Certifying the spin gap of tropolone in the Pariser–Parr–Pople model

The molecule is C₇H₆O₂, with the SMILES O=C1C=CC=CC=C1O. Its nine heavy atoms, numbered in that order, have one π orbital each, and the nine bonds are 1–2–…–9 and 2–8. The Hamiltonian is H = −t Σ hᵢⱼ + Σ εᵢnᵢ + U Σ nᵢ↑nᵢ↓ + Σ Vᵢⱼ(nᵢ − zᵢ)(nⱼ − zⱼ), where hᵢⱼ = Σσ (c†ᵢσ cⱼσ + h.c.) hops along a bond. Here t = 2.4 eV and U = 11.13 eV. The site energy εᵢ is −4 eV on oxygen 1, −12 eV on oxygen 9, and 0 elsewhere. The core charge zᵢ is 2 on atom 9, and 1 elsewhere. The geometry is idealized as flat, with bonds of 1.4 Å, regular rings and radial bonds from the rings. The last sum has each pair of atoms once. At r Å apart, Vᵢⱼ is the Mataga–Nishimoto form U/(1 + Ur/14.4) rounded to 0.01 eV, which at the shortest distances gives 5.35 eV at 1.40 Å, 3.93 eV at 2.37 Å and 3.77 eV at 2.523 Å.

For 10 π electrons in this finite lattice model, E(S) is the lowest energy with total spin S. Which spin lies lowest, and by how much?

Bounds are rounded outwards (lower ones down, upper ones up). Gaps and percentages come from the rounded numbers.

The Hückel levels are −12.5003, −5.7424, −4.2427, −2.9002, −2.1349, 1.1878, 1.3725, 4.3388 and 4.6214 eV, so 10 free electrons close a shell below a gap of 3.3227 eV. Atom by atom, the frontier orbitals are (0.48, −0.37, −0.38, 0.04, 0.41, 0.33, −0.12, −0.43, 0.11) at −2.1349 eV and (0.02, −0.05, 0.52, −0.21, −0.42, 0.42, 0.22, −0.52, 0.10) at 1.1878 eV. The table has the first four of the five possible spins.

S | multiplets | free electrons | E(S) ≤ (Lanczos vector)
0 | 5,292 | −55.04 | −32.807
1 | 7,560 | −51.72 | −31.464
2 | 2,700 | −47.45 | −28.510
3 | 315 | −38.86 | −23.708

The trial states suggest Δ = E(1) − E(0) ≈ 1.343 eV, but a positive lower bound on Δ needs a lower bound on E(1) above −32.807 eV. We minimize ⟨H⟩ over moments for which ⟨A†B⟩ is a positive semidefinite matrix, and verify the dual solution in interval arithmetic. The sector enters as ⟨A†Z⟩ = 0 for Z = Σnᵢ − 10 and the total Sᶻ − S and S⁺, which annihilate a multiplet's top state. Rung 0 draws A and B from 1, cᵢσ, nᵢ, nᵢ↑nᵢ↓, cᵢ↑cᵢ↓ and the spins Sᵢ, and each later rung adds a family, all together with adjoints, spin-rotated images and i ↔ j.

rung | added | moments | seconds | E(0) ≥ | E(1) ≥ | Δ ≥ | Δ ≤
0 | – | 270 and 495 | 0.3 | −41.754 | −39.886 | −7.079 | 10.290
1 | nᵢ↓cᵢ↑ on the 9 atoms | 378 and 711 | 0.4 | −35.463 | −34.124 | −1.317 | 3.999
2 | c†ᵢσ cⱼσ′ and cᵢσ cⱼσ′ on the 9 bonds | 813 and 1879 | 5.2 | −34.110 | −32.707 | 0.100 | 2.646
3 | Sᶻᵢcⱼ↑ + S⁻ᵢcⱼ↓ on the 9 bonds | 1165 and 2583 | 9.7 | −33.619 | −32.300 | 0.507 | 2.155
4 | nᵢcⱼ↑ on the 9 bonds | 1728 and 3731 | 28 | −33.438 | −32.143 | 0.664 | 1.974

Rung 2 is the first to prove Δ > 0, and the last bracket is 98% as wide as the expected gap. For the other spins, rung 1 without the condition on S⁺ gives E(S) ≥ −30.753 eV for all S ≥ 2. So the ground state is a singlet, and these bounds put every other spin at least 0.664 eV higher. The differences of each rung's two lower bounds, 1.339, 1.403, 1.319 and 1.295 eV from rung 1 on, are only estimates. At rung 2, a rotation-invariant mixture with only ⟨S²⟩ ≥ 2 has 813 moments and gives E(1) ≥ −33.948 eV, a loss of 1.241 eV. Keeping Sᶻ = 1 but dropping the condition on S⁺ gives −32.722 eV, a loss of 0.015 eV.

Some uncertified moments at rung 4, beside the trial states', are:

moment | S = 0, optimum | S = 0, trial | S = 1, optimum | S = 1, trial
⟨Sᶻ₁⟩ | 0.000 | 0.000 | 0.256 | 0.241
⟨Sᶻ₂⟩ | 0.000 | 0.000 | 0.002 | −0.061
⟨Sᶻ₃⟩ | 0.000 | 0.000 | 0.192 | 0.280
⟨Sᶻ₄⟩ | 0.000 | 0.000 | 0.036 | −0.056
⟨Sᶻ₅⟩ | 0.000 | 0.000 | 0.133 | 0.182
⟨Sᶻ₆⟩ | 0.000 | 0.000 | 0.106 | 0.114
⟨Sᶻ₇⟩ | 0.000 | 0.000 | 0.061 | −0.003
⟨Sᶻ₈⟩ | 0.000 | 0.000 | 0.175 | 0.259
⟨h₁₂⟩ | 1.339 | 1.407 | 1.148 | 1.307
⟨h₂₃⟩ | 0.895 | 0.820 | 0.915 | 0.790
⟨h₂₈⟩ | 0.851 | 0.789 | 0.915 | 0.887
⟨h₃₄⟩ | 1.311 | 1.404 | 1.049 | 0.997
⟨h₄₅⟩ | 1.061 | 0.970 | 1.169 | 1.312
⟨h₅₆⟩ | 1.255 | 1.343 | 0.933 | 0.675
⟨h₆₇⟩ | 1.086 | 1.001 | 1.210 | 1.417
⟨h₇₈⟩ | 1.238 | 1.308 | 0.945 | 0.795
electrons per orbital at −2.9002 | 1.881 | 1.886 | 1.828 | 1.826
electrons per orbital at −2.1349 | 1.687 | 1.701 | 1.202 | 1.106
electrons per orbital at 1.1878 | 0.247 | 0.193 | 0.740 | 0.971
electrons per orbital at 1.3725 | 0.274 | 0.272 | 0.408 | 0.196